Smearing bounds for a quantum plasma of two species

Point charges Z fill space on a rigid background of charge density −3/(4πr_s³), with Coulomb forces, in Hartree units. We bound the ground-state energy per particle, ε, at r_s = 0.3, 2, 15 and 30.

Species | Fixed share | Z | Mass | Statistics
A | 0.8 | 1 | 1 | Fermi, two flavours
B | 0.2 | 2 | 2 | Fermi, one flavour

Bounds are rounded outwards (lower ones down, upper ones up) unless marked ≈ or "about", and each species' trial energy is rounded up. Gaps come from the printed numbers.

Following Lieb and Narnhofer, smear each charge over a radius R, with a share Q(y) of it within yR. By Newton's theorem that lowers the repulsion, and with the self-energies Z²α/R added the electrostatic energy is positive. Here α = (1 + ∫₀¹Q²/y² dy)/2. The background costs ZβR²/(2r_s³) more, with β = ∫₀¹y² dQ. The best R = r_s∛(Zα/β) bounds the potential energy by −cZ^(5/3)/r_s, where c = (3/2)∛(α²β).

(a) The density ∝ (1 + 4y)(1 − y⁴) has Q = (14/29)y³ + (42/29)y⁴ − (6/29)y⁷ − (21/29)y⁸, so Q²/y² = (196/841)y⁴ + (1176/841)y⁵ + (1764/841)y⁶ − (168/841)y⁸ − (1092/841)y⁹ − (1764/841)y¹⁰ + (36/841)y¹² + (252/841)y¹³ + (441/841)y¹⁴. Then 2α = 1 + 196/4205 + 196/841 + 252/841 − 56/2523 − 546/4205 − 1764/9251 + 36/10933 + 18/841 + 147/4205 = 2338348/1803945, and β = 42/145 + 28/29 − 14/87 − 84/145 = 224/435. So ∛(α/β) = 1.080 and c ≤ 0.9005.

(b) The density ∝ (1 + 2y²)(1 − y³)/y² has Q = (12/13)y + (8/13)y³ − (3/13)y⁴ − (4/13)y⁶, so Q²/y² = 144/169 + (192/169)y² − (72/169)y³ + (64/169)y⁴ − (144/169)y⁵ + (9/169)y⁶ − (64/169)y⁷ + (24/169)y⁸ + (16/169)y¹⁰. Then 2α = 1 + 144/169 + 64/169 − 18/169 + 64/845 − 24/169 + 9/1183 − 8/169 + 8/507 + 16/1859 = 398714/195195, and β = 4/13 + 24/65 − 2/13 − 3/13 = 19/65. So ∛(α/β) = 1.517 and c ≤ 1.0096.

(c) The density ∝ y(1 + 5y²)(1 − y) has Q = (105/71)y⁴ − (84/71)y⁵ + (350/71)y⁶ − (300/71)y⁷, so Q²/y² = (11025/5041)y⁶ − (17640/5041)y⁷ + (80556/5041)y⁸ − (121800/5041)y⁹ + (172900/5041)y¹⁰ − (210000/5041)y¹¹ + (90000/5041)y¹². Then 2α = 1 + 1575/5041 − 2205/5041 + 26852/15123 − 12180/5041 + 172900/55451 − 17500/5041 + 90000/65533 = 2712535/2162589, and β = 70/71 − 60/71 + 525/142 − 700/213 = 235/426. So ∛(α/β) = 1.044 and c ≤ 0.9014.

The uniform ball has α = β = 3/5 and c = 9/10, the best of these. Here ⟨Z^(5/3)⟩ = 0.8 + 0.2 × 3.1748 = 1.4350, which one radius for all would raise to ∛(⟨Z²⟩²⟨Z⟩) = ∛(1.6² × 1.2) = 1.4537. Ideal Fermi seas bound the kinetic energy by (0.8 × 0.84324 + 0.2 × 0.26560)/r_s² ≈ 0.72771/r_s². From above, fermions take the best of a Fermi sea, a polarized one and a polarized determinant of Gaussians on a bcc lattice. The species are either mixed but independent, or apart in neutral domains, and the table has each one's energy per particle.

r_s | 0.3 | 2 | 15 | 30
ε ≥, uniform balls of one radius | 3.724 | −0.4723 | −0.08399 | −0.04281
ε ≥, (a) | 3.778 | −0.4642 | −0.08292 | −0.04227
ε ≥, (b) | 3.256 | −0.5425 | −0.09336 | −0.04749
ε ≥, (c) | 3.773 | −0.4649 | −0.08300 | −0.04231
ε ≥, uniform balls with R ∝ ∛Z | 3.780 | −0.4639 | −0.08287 | −0.04225
A mixed | 8.036 (sea) | 0.0107 (sea) | −0.03119 (crystal) | −0.01863 (crystal)
B mixed | −1.284 (sea) | −0.6801 (crystal) | −0.11654 (crystal) | −0.06045 (crystal)
ε ≤, mixed | 6.172 | −0.1274 | −0.04826 | −0.02699
A apart | 10.751 (sea) | 0.0472 (sea) | −0.03405 (crystal) | −0.02074 (crystal)
B apart | 0.030 (sea) | −0.8929 (crystal) | −0.16374 (crystal) | −0.08564 (crystal)
ε ≤, apart | 8.607 | −0.1408 | −0.05998 | −0.03372
best gap/(0.9⟨Z^(5/3)⟩/r_s) | 56% | 50% | 27% | 20%

With each species in its own neutral domain, the kinetic bound becomes about 0.99446/r_s², so ε ≥ 6.744 at r_s = 0.3. That exceeds the upper bound, so there they don't separate in that way.